Moment bounds for a ligand-bridged pair of spin-3/2 ions, with an extra electron

The cluster has seven orbitals and nine electrons, with model parameters in eV:
- ions A and B: orbitals d₁, d₂ and d₃ at ε = −6.8; U = 5, J = 0.8
- ligand L: orbital p at ε = −4; U = 4
Each atom has Σ εᵢnᵢ + U Σ nᵢ↑nᵢ↓, plus Kanamori's (U − 5J/2)nᵢnⱼ − 2J Sᵢ·Sⱼ + J(c†ᵢ↑c†ᵢ↓cⱼ↓cⱼ↑ + h.c.) for each pair of its orbitals. The hopping −t Σσ (c†ᵢσ cⱼσ + h.c.) has t = 1 for A(d₁)–L(p) and B(d₁)–L(p).

E(S) is this finite model's lowest energy with total spin S, measured from −24.2 eV, the rounded minimum without hopping. Do high-degree operators on single atoms or bilinears between atoms give the better lower bound?

Bounds are rounded outwards (lower ones down, upper ones up). Gaps and percentages come from the printed numbers.

Writing n(s) for n electrons with spin s, the interacting atoms have these lowest energies at and near their fillings:
- A and B: 2(0) at −9.4; 2(1) at −11; 3(1/2) at −10.2; 3(3/2) at −12.6; 4(0) at −6; 4(1) at −7.6; 5(1/2) at 0
- L: 0(0) at 0; 1(1/2) at −4; 2(0) at −4

Without hopping, a lowest state has 3(3/2) on A, 2(0) on L and 4(1) on B, at −12.6 − 4 − 7.6. With it, numerical eigenvectors give E(1/2) ≤ −0.3404, E(3/2) ≤ −0.3309 and E(5/2) ≤ −0.3722. For certified lower bounds we minimize ⟨H⟩ over symmetric moments that make ⟨X†Y⟩ positive semidefinite for X and Y in one list for the whole cluster, in a state annihilated by Σnᵢ − 9, by the total Sᶻ − S and S⁺, and by operators that lead to an impossible sector. The list always has 1, c, c† and the bilinears within each atom.

One route adds the bilinears between atoms, which gives the D, Q and G conditions. The other makes each interacting atom's density matrix positive, and adds the spin-½ parts of its cubic operators c†cc and quintic ones c†c†ccc, with adjoints, in which just one orbital, a hopping one, appears an odd number of times. For example, with A's orbitals numbered in order, the commutator of c₁↑ with that atom's energy is −6.8c₁↑ + 5n₁↓c₁↑ + 2.6n₂↑c₁↑ + 3.4n₂↓c₁↑ − 0.8S⁻₂c₁↓ + 0.8c†₁↓c₂↓c₂↑ + 2.6n₃↑c₁↑ + 3.4n₃↓c₁↑ − 0.8S⁻₃c₁↓ + 0.8c†₁↓c₃↓c₃↑. Spin dressing adds Sᶻc↑ + S⁻c↓, with an ion's spin and another atom's hopping electron.

constraints | moments for each S | seconds | E(1/2) ≥ | E(3/2) ≥ | E(5/2) ≥ | gap/|E(1/2)|
atomic density matrices | 90, 90, 90 | 0.4 | −0.745 | −0.587 | −0.3723 | 119%
those + cubic | 136, 136, 136 | 0.9 | −0.441 | −0.439 | −0.3723 | 30%
those + cubic + quintic | 386, 386, 386 | 3.8 | −0.4326 | −0.4294 | −0.3723 | 27%
DQG | 96, 96, 96 | 0.4 | −0.973 | −0.964 | −0.3723 | 186%
DQG + atomic density matrices | 134, 134, 134 | 0.9 | −0.4188 | −0.3995 | −0.3723 | 23%
both routes | 412, 412, 412 | 3.6 | −0.3919 | −0.3771 | −0.3723 | 15%
both + spin dressing | 529, 529, 529 | 6.7 | −0.3670 | −0.3598 | −0.3723 | 7.8%

For the doublet, which hopping takes down to −0.340 eV, DQG leaves 6.9 times the gap that the atomic route does. The trial states put the doublet 31.8 meV above the sextet, and the table proves at least 5.2 meV. These are some uncertified optimal moments for S = 1/2, each rounded on its own, where a hop is Σσ (c†c + h.c.).

mean of | first row | with cubic | DQG | last row | trial state, symmetrized
electrons in A(d₁) | 1.036 | 1.412 | 1.026 | 1.073 | 1.029
electrons in A(d₂) | 1.265 | 1.065 | 1.250 | 1.230 | 1.250
electrons in L(p) | 1.870 | 1.918 | 1.950 | 1.935 | 1.942
spin squared on A | 2.762 | 2.802 | 2.771 | 2.810 | 2.819
hop A(d₁)–L(p) | 0.696 | 0.426 | 0.326 | 0.370 | 0.348
spin product of A and B | −2.338 | −2.404 | −2.383 | −2.423 | −2.434

Scaling every hopping changes the comparison as follows, leaving out S = 5/2 (within 1 meV throughout).

S | factor | E(S) ≤ | with cubic | gap | DQG | gap
1/2 | 0.25 | −0.0207 | −0.0286 | 38% | −0.670 | 3137%
1/2 | 0.5 | −0.0835 | −0.1135 | 36% | −0.730 | 774%
1/2 | 2 | −1.4143 | −1.723 | 22% | −1.971 | 39%
1/2 | 4 | −5.2971 | −5.799 | 9.5% | −5.729 | 8.2%
3/2 | 0.25 | −0.0207 | −0.0286 | 38% | −0.670 | 3137%
3/2 | 0.5 | −0.0828 | −0.1133 | 37% | −0.730 | 782%
3/2 | 2 | −1.3280 | −1.669 | 26% | −1.877 | 41%
3/2 | 4 | −5.1636 | −5.579 | 8.0% | −5.298 | 2.6%